Free energy of the spin-½ compass–Heisenberg model on the triangular lattice at T = 10

The infinite triangular lattice has a site at each integer (x,y). Sites that differ by (1,0) share a bond of type 1, that differ by (0,1) share a bond of type 2, and those that differ by (1,−1) share a bond of type 3. Each site has Pauli matrices X, Y, Z, and H is the sum of 2 XᵢXⱼ − YᵢYⱼ − ZᵢZⱼ over bonds of type 1, −XᵢXⱼ + 2 YᵢYⱼ − ZᵢZⱼ over bonds of type 2 and −XᵢXⱼ − YᵢYⱼ + 2 ZᵢZⱼ over bonds of type 3. Bound f = −T ln tr e^(−H/T) per site.

Bounds are rounded outwards (lower ones down, upper ones up). Gaps and their scale Δ come from the printed numbers, and Δ is rounded up.

Cover the lattice with copies of a tile of N sites. The product of their Gibbs states gives Nf ≤ −T ln tr e^(−H_tile/T) + ⟨cut bonds⟩ (Gibbs–Bogoliubov). For a lower bound, put bonds related by H's symmetries in one class, and divide each coupling in the tile by the share of its class that the tiles keep. H is then the mean of that tiling's symmetric images, and as f is concave in H, Nf is at least the scaled tile's free energy.

The tile 1 = (0,−1), 2 = (0,0), repeated by (1,0) and (0,2), has these levels.
even number of ↓: on ↑↑, ↓↓, [−1, −3; −3, −1] gives −4, 2
odd number of ↓: on ↑↓, ↓↑, [1, 1; 1, 1] gives 0, 2
The trace is e^(2/5) + 1 + 2e^(−1/5) ≈ 4.1293, and the cut bonds average zero, so f ≤ −7.0905. Scaling 1–2 by 6 makes the trace e^(12/5) + 1 + 2e^(−6/5) ≈ 12.6256, so f ≥ −12.6787.

The tile 1 = (0,0), 2 = (1,0), 3 = (0,1), repeated by (3,0) and (1,1), has these levels.
even number of ↓: on ↑↑↑, ↑↓↓, ↓↑↓, ↓↓↑, [0, 0, −3, 3; 0, 4, 1, 1; −3, 1, −2, −2; 3, 1, −2, −2] gives −3√2 (×2), 3√2 (×2)
odd number of ↓: on ↑↑↓, ↑↓↑, ↓↑↑, ↓↓↓, [−2, −2, 1, 3; −2, −2, 1, −3; 1, 1, 4, 0; 3, −3, 0, 0] gives −3√2 (×2), 3√2 (×2)
The trace is 4e^(0.424264) + 4e^(−0.42426) ≈ 8.7309, so f ≤ −7.2228. Scaling 1–2, 1–3, 2–3 by 3 makes the trace 4e^(1.272792) + 4e^(−1.27279) ≈ 15.40343, so f ≥ −9.1154.

The tile 1 = (0,−1), 2 = (1,−1), 3 = (−1,0), 4 = (0,0), repeated by (2,0) and (0,2), has these levels.
even number of ↓: −1 − √73, 1 − √37, 1 − √33, −1 − √13, −1 + √13, 1 + √33, 1 + √37, −1 + √73
odd number of ↓: 1 − √37, −1 − √13, −4, −2, 0, −1 + √13, 6, 1 + √37
The trace is e^(0.95) + 2e^(0.51) + e^(0.47) + 2e^(0.46) + e^(2/5) + … ≈ 18.467, so f ≤ −7.2899. Scaling 1–2, 1–3, 1–4, 2–4, 3–4 by 12/5 makes the trace e^(2.29) + 2e^(1.22) + e^(1.14) + 2e^(1.11) + e^(0.96) + … ≈ 33.079, so f ≥ −8.7473.

These are the bounds from the most compact tiles found, with times that leave out that search.
N | bonds kept | f ≥ | f ≤ | time
2 | 1 of 6 | −12.6787 | −7.0905 | <0.01 s
3 | 3 of 9 | −9.1154 | −7.2228 | <0.01 s
4 | 5 of 12 | −8.7473 | −7.2899 | <0.01 s
5 | 7 of 15 | −8.5596 | −7.3295 | <0.01 s
6 | 9 of 18 | −8.4601 | −7.3559 | 0.01 s
7 | 12 of 21 | −8.2753 | −7.4099 | 0.02 s
8 | 14 of 24 | −8.2494 | −7.4193 | 0.03 s
9 | 16 of 27 | −8.2300 | −7.4266 | 0.09 s
10 | 19 of 30 | −8.1521 | −7.4573 | 0.4 s

Now order the sites by y, then x. Give each a shield, a few earlier sites, and let h be its bonds to earlier sites. By strong subadditivity, f is at least the mean over sites of ⟨h⟩ − T[S(site and shield) − S(shield)]. Each term alone is at least −T ln λmax(R), where R is e^(−h/T) traced over the site.
(0,0) has the earlier neighbours (−1,0), (1,−1), (0,−1), and R has eigenvalues 2.080 (×4), 2.314 (×4). Its shield then grows by (2,−1), (3,−1), (−2,0).
So −10 ln(2.314) gives f ≥ −8.39. The Markov entropy decomposition instead minimizes that mean over density matrices that agree wherever their images under H's symmetries overlap, with shields grown to k sites. Its gap to the best tiling's f ≤ −7.4573 is given relative to Δ = 0.816, the most that the best lower bound lets f lie below −T ln 2.
k | unknown averages | f ≥ | gap/Δ | time
3 | 12 | −7.8300 | 46% | 0.04 s
4 | 95 | −7.7538 | 36% | 0.1 s
5 | 454 | −7.7496 | 36% | 2 s
6 | 1570 | −7.7472 | 36% | 89 s

These are some uncertified averages in the density matrices that attain those bounds, with a dash where none of them holds the sites.
average | k = 3 | k = 4 | k = 6
⟨XX⟩ on (0,0), (1,0) | −0.173 | −0.177 | −0.176
⟨YY⟩ on (0,0), (1,0) | 0.106 | 0.081 | 0.079
⟨XX⟩ on (0,0), (2,−1) | −0.316 | −0.052 | −0.029
⟨XX⟩ on (−1,0), (2,−1) | – | 0.196 | 0.031
⟨XX⟩ on (0,−1), (2,−1) | – | 0.010 | 0.033

With translations as the only lattice symmetry, k = 4 gives −7.7573. For comparison, the high-temperature series −T ln 2 − 9T⁻¹ + 6T⁻² + (117/2)T⁻³ is no bound. It is set beside the bounds on f here.
T | k = 4 ≥ | tiles ≤ | series
40 | −27.948 | −27.866 | −27.946
20 | −14.296 | −14.139 | −14.291
10 | −7.754 | −7.457 | −7.713
5 | −4.917 | −4.390 | −4.558
5/2 | −3.965 | −3.150 | −0.629